Four electrons on a sphere

Four electrons move on a continuous sphere of radius R = 1.5 bohr. In units of R and ħ²/mR², and with angular momenta l, H = Σ½lᵢ² + ΣV over six pairs, with V = 1.5/r along the chord r. E is the lowest level of symmetry ³Pᵉ.

Bounds are rounded outwards (lower ones down, upper ones up); a tiny safety margin can shift even round values. Gaps come from the printed numbers.

Shells l = 0, 1, 2, 3, … have energies 0, 1, 3, 6, … This symmetry first occurs in the configuration s²p², and has 1, 1, 3, 1, 6, 3, 6, … multiplets at kinetic energies 2, 4, 5, 6, 8, 9, 10, … So r ≤ 2 gives E ≥ 2 + 6 × 0.75 = 6.5.

In Legendre polynomials 1/r = ΣPₖ and r = 4/3 − (4/5)P₁ − (4/21)P₂ − … By exchange symmetry and angular momentum J, that state and the first of some other symmetries have these numbers of pairs.
pair | J | ⟨1/r⟩ = ⟨P₀⟩ + ⟨P₁⟩ + … | ⟨r⟩ | ³Pᵉ | ¹Sᵉ | ¹Dᵉ | ³P°
s², symmetric | 0 | 1 | 4/3 | 1 | 1 | 1 | 0
sp, antisymmetric | 1 | 1 − 1/3 = 2/3 | 8/5 | 3 | 3 | 3 | 5/2
sp, symmetric | 1 | 1 + 1/3 = 4/3 | 16/15 | 1 | 1 | 1 | 1/2
p², antisymmetric | 1 | 1 + 0 − 1/5 = 4/5 | 48/35 | 1 | 0 | 0 | 3/2
p², symmetric | 0 | 1 + 0 + 2/5 = 7/5 | 44/35 | 0 | 1 | 0 | 2/3
p², symmetric | 2 | 1 + 0 + 1/25 = 26/25 | 232/175 | 0 | 0 | 1 | 5/6
For ³Pᵉ, first order is 2 + 1.5 × (1.00000 + 2.00000 + 1.33333 + 0.80000), so E ≤ 9.701. Bazley's V ≥ Π(ΠV⁻¹Π)⁻¹Π, with Π projecting on this configuration, puts 1/⟨r⟩ for ⟨1/r⟩, giving 2 + 1.5 × (0.75000 + 1.87500 + 0.93750 + 0.72917) ≈ 8.438, but the untouched levels start at 4, so only that much is proved.

Projecting V + c on all products under a kinetic cut leaves the others above cut − 6c. For example 1/(V + 2.6) ≈ 0.259 − 0.0636P₁ − 0.0391P₂ − 0.0265P₃ − … Against Rayleigh–Ritz there, relative to the Coulomb shift 7.13:
cut | multiplets | c | lower | upper | gap | time
5 | 2 | 0 | 5.000 | 9.601 | 65% | 9 ms
8 | 6 | 0 | 8.000 | 9.277 | 18% | 30 ms
13 | 24 | 0.6 | 9.000 | 9.156 | 2.2% | 0.11 s
18 | 60 | 1.4 | 9.041 | 9.132 | 1.3% | 0.30 s
25 | 138 | 2.6 | 9.056 | 9.128 | 1.0% | 2.0 s
At the last cut c = 0 would give 9.032. Altogether 9.056 ≤ E ≤ 9.128. In the trial state's main configurations, the projected (and trial) state has weight 0.910 (0.890) in s²p², 0.051 (0.062) in sp²d, 0.024 (0.029) in p⁴, 0.006 (0.007) in p²d² and 0.003 (0.005) in spdf, and its pairs average P₁ ≈ −0.180 (−0.184), P₂ ≈ −0.062 (−0.067) and P₃ ≈ 0.0003 (−0.002).

The same method encloses those other symmetries' lowest levels.
symmetry | first in | first order | lowest level | against E
¹Sᵉ | s²p² | 2 + 1.5 × (1.00000 + 2.00000 + 1.33333 + 1.40000) ≈ 10.600 | [9.54, 9.69] | 0.412 to 0.634 above
¹Dᵉ | s²p² | 2 + 1.5 × (1.00000 + 2.00000 + 1.33333 + 1.04000) ≈ 10.060 | [9.256, 9.357] | 0.128 to 0.301 above
³P° | sp³ | 3 + 1.5 × (1.66667 + 0.66667 + 1.20000 + 0.93333 + 0.86667) ≈ 11.000 | [10.22, 10.36] | 1.092 to 1.304 above